Temple and Schur bounds for Cr₄Ni₂ as a square bipyramid

Sites 1, 2, 3, 4 are Cr³⁺ (s = 3/2); sites 5, 6 are Ni²⁺ (s = 1). H = Σ J Sᵢ·Sⱼ over 12 bonds (model values, cm⁻¹):
J = 25 on 2–5
J = 20 on 1–5, 1–6, 2–6, 3–5, 4–5, 4–6
J = 18 on 3–6
J = 4 on 1–4, 2–3, 3–4
J = 3 on 1–2
Bound E(S), the lowest energy of total spin S, and find the ground state's spin.

Bounds are rounded outwards (lower ones down, upper ones up), and the squared elements w and the terms of Schur's sum are rounded up. Errors and differences come from the printed numbers.

With S(…) summing spins, H is H₀ = 4 S(1,3)·S(2,4) + 20 S(1,2,3,4)·S(5,6) plus V = −S₁·S₂ + 5 S₂·S₅ − 2 S₃·S₆. If S(1,3), S(2,4), S(1,2,3,4) and S(5,6) have spins a, b, c and d, H₀ has Kambe's levels ε = −2 a(a+1) − 2 b(b+1) − 8 c(c+1) − 10 d(d+1) + 10 S(S+1). Piece by piece,
  −S₁·S₂ ≥ −(3/2)×(3/2) = −2.25
  5 S₂·S₅ ≥ −5×1×(3/2 + 1) = −12.5
  −2 S₃·S₆ ≥ −2×(3/2)×1 = −3
So V ≥ −2.25 − 12.5 − 3 = −17.75.

By Weyl, a sector's nth level is at least its nth ε − 17.75; ρ is this bound for n = 2. Its first Kambe state has ⟨H⟩ = η ≥ E, where each bond of V adds J × projection factors × the dot product of the groups it joins. V's squared elements w to other states follow from 6j symbols, and only nonzero ones are listed. Temple gives E ≥ η − Σw/(ρ − η) if η < ρ. The Schur complement gives E ≥ L if L < ρ and Σ w/(ε − 17.75 − L) ≤ η − L.

S = 4, 56 multiplets: (a, b, c, d) = (3, 3, 6, 2) at ε = −244, (3, 3, 5, 2) at −148, (2, 3, 5, 2) at −136, (3, 2, 5, 2) at −136, …
  η = −244 − 1×(1/2)×(1/2)×9 + 5×(1/4)×(1/2)×(−14) − 2×(1/4)×(1/2)×(−14) = −251.5, and ρ = −165.75.
  To (3, 3, 5, 2) at −148: w = (5 + 2)²×13/88 < 7.239
  To (2, 3, 5, 2) at −136: w = 2²×13/44 < 1.182
  To (3, 2, 5, 2) at −136: w = 5²×13/44 < 7.387
  To (3, 3, 5, 1) at −108: w = (5 − 2)²×39/176 < 1.995
  To (2, 3, 5, 1) at −96: w = 2²×39/88 < 1.773
  To (3, 2, 5, 1) at −96: w = 5²×39/88 < 11.08
  Temple: E ≥ −251.5 − 30.656/85.75 ≥ −251.858.
  Schur: L = −251.781 works, as 7.239/86.031 + 1.182/98.031 + 7.387/98.031 + 1.995/126.031 + 1.773/138.031 + 11.08/138.031 ≤ 0.0842 + 0.0121 + 0.0754 + 0.0159 + 0.0129 + 0.0803 = 0.2808 ≤ 0.281.

S = 3, 76 multiplets: (a, b, c, d) = (3, 3, 5, 2) at ε = −228, (2, 3, 5, 2) at −216, (3, 2, 5, 2) at −216, (3, 3, 4, 2) at −148, …
  η = −228 − 1×(1/2)×(1/2)×3 + 5×(1/4)×(1/2)×(−12) − 2×(1/4)×(1/2)×(−12) = −233.25, and ρ = −233.75.
  To (2, 3, 5, 2) at −216: w = (−5×1 − 2×2)²×9/200 = 3.645
  To (3, 2, 5, 2) at −216: w = (−5×1 − 2×5)²×9/200 = 10.125
  To (3, 3, 4, 2) at −148: w = (5 + 2)²×1/4 = 12.25
  To (2, 3, 4, 2) at −136: w = 2²×11/50 = 0.88
  To (3, 2, 4, 2) at −136: w = 5²×11/50 = 5.5
  To (3, 3, 4, 1) at −108: w = (5 − 2)²×5/12 = 3.75
  To (2, 3, 4, 1) at −96: w = 2²×11/30 < 1.467
  To (3, 2, 4, 1) at −96: w = 5²×11/30 < 9.167
  Temple fails, as η ≥ ρ.
  Schur: L = −237.395 works, as 3.645/3.645 + 10.125/3.645 + 12.25/71.645 + 0.88/83.645 + 5.5/83.645 + 3.75/111.645 + 1.467/123.645 + 9.167/123.645 ≤ 1 + 2.7778 + 0.171 + 0.0106 + 0.0658 + 0.0336 + 0.0119 + 0.0742 = 4.1449 ≤ 4.145.

Diagonalization certifies −251.740340 ≤ E(4) ≤ −251.740339. Errors from that upper end, relative to η − E ≈ −251.5 + 251.740339 = 0.240339, with Schur and Ritz keeping the lowest Kambe states exactly:
  Weyl: ≥ −261.75 (4165%)
  Temple: ≥ −251.858 (49%)
  1 state: ≥ −251.781 (17%), ≤ −251.5 (100%)
  2 states: ≥ −251.765 (10%), ≤ −251.572 (70%)
  4 states: ≥ −251.752 (4.9%), ≤ −251.646 (39%)
  5 states: ≥ −251.7492 (3.7%), ≤ −251.659 (34%)
  10 states: ≥ −251.740369 (0.012%), ≤ −251.74001 (0.14%)
Second-order perturbation theory, −251.5 − 7.239/96 − 1.182/108 − 7.387/108 − 1.995/136 − 1.773/148 − 11.08/148 ≈ −251.756, is too low by 6.5% of η − E.

For other spins Weyl gives E(2) ≥ −225.75 from (3, 3, 4, 2), E(1) ≥ −201.75 from (3, 3, 3, 2), E(0) ≥ −173.75 from (3, 3, 2, 2), and no less for the rest. So S = 4 is lowest, by between −237.395 + 251.740339 = 14.345339 and −233.25 + 251.74034 = 18.49034 cm⁻¹.